Two electrons in a prolate quantum dot

Two electrons in a trap with frequencies 1.2, 1.2 and 1 have the relative Hamiltonian H = p² + ¼[1.44(x² + y²) + z²] + λ/r on ℝ³, in oscillator units, with λ = 9. E₁ ≤ E₂ ≤ … are its singlet levels that are odd in z, with angular momentum 1 about that axis.

Bounds, including ρ, are rounded outwards (lower ones down, upper ones up). Gaps come from the printed numbers.

At λ = 0, the levels (i + ½) + 1.2(j + 1), with i odd and j = 1, 3, …, begin with 3.9 at (1, 1), 5.9 at (3, 1), 6.3 at (1, 3), 7.9 at (5, 1), 8.3 at (3, 3), 8.7 at (1, 5), 9.9 at (7, 1) and 10.3 at (5, 3). The tangent 9/r ≥ 13.5/3.06 − 4.5r²/3.06³ takes 0.62821 off each squared trap frequency, leaving modes 0.6097 and 0.9010. So E₁ ≥ 7.128 from 4.4118 + 1.5 × 0.6097 + 2 × 0.9010 and E₂ ≥ 8.347 from 4.4118 + 3.5 × 0.6097 + 2 × 0.9010.

Trial functions are rᵏ Y(l, m = 1) exp(−0.275r²), with θ the angle from the z axis and |l| ≤ k ≤ D. H sends rᵏ to [l(l + 1) − k(k + 1)]rᵏ⁻² + λrᵏ⁻¹ + (1.1k + 1.65)rᵏ + (0.0575 − 0.11 cos²θ)rᵏ⁺², and between l = 2, 4 and 6, cos²θ has diagonal 3/7, 37/77, 27/55 and couplings √(8/147) and √(280/4719).

Levels rise with λ, and if Eₙ₊₁ ≥ ρ, a state with mean η < ρ and variance σ² proves Eₙ ≥ η − σ²/(ρ − η). So start from E₈ ≥ 10.3, and raise λ while the Ritz value of E₇ (D = 28) stays under that.
λ | Ritz values just below η | η − σ²/(ρ − η) | from here on
1 | 6.68, 8.22, 8.62, 9.05 | 10.1961 − (1.3×10⁻²¹)/(10.3 − 10.1961) | E₇ ≥ 10.196
4 | 7.29, 7.81, 9.14, 9.57 | 10.0829 − (2.1×10⁻²⁵)/(10.196 − 10.0829) | E₆ ≥ 10.082
5.5 | 6.16, 7.78, 8.35, 9.58 | 10.0229 − (2.3×10⁻²⁴)/(10.082 − 10.0229) | E₅ ≥ 10.022
6.75 | 6.63, 8.18, 8.79 | 9.9397 − (2.6×10⁻²³)/(10.022 − 9.9397) | E₄ ≥ 9.939

At λ = 9, take ρ = 9.939. On the lowest three Ritz vectors, each negative eigenvalue μ of H − ρ against (H − ρ)² gives one of Lehmann's lower bounds ρ + 1/μ, from E₃ down. E₁'s gap is relative to its Coulomb shift 3.54.
D | functions | E₃ | E₂ | E₁ | σ² for E₁ | gap | time
4 | 4 | [8.45, 9.73] | [7.42, 9.17] | [5.19, 7.45] | 0.040 | 64% | 7 ms
6 | 9 | [9.505, 9.568] | [8.851, 8.892] | [7.43583, 7.43618] | 0.00083 | 0.0099% | 9 ms
8 | 16 | [9.5623, 9.5635] | [8.8797, 8.8809] | [7.4360173, 7.4360212] | 9.5×10⁻⁶ | 0.00011% | 10 ms
12 | 36 | [9.56344175, 9.56344187] | [8.88060729, 8.88060744] | [7.436019853, 7.436019855] | 4.9×10⁻¹⁰ | 5.6×10⁻⁸% | 20 ms
For E₁ alone, ρ = 8.347 would have served too. E₁'s trial state has weights 0.9687, 0.0309, 0.0004 in l = 2, 4, 6, and under 0.0001 in each other l.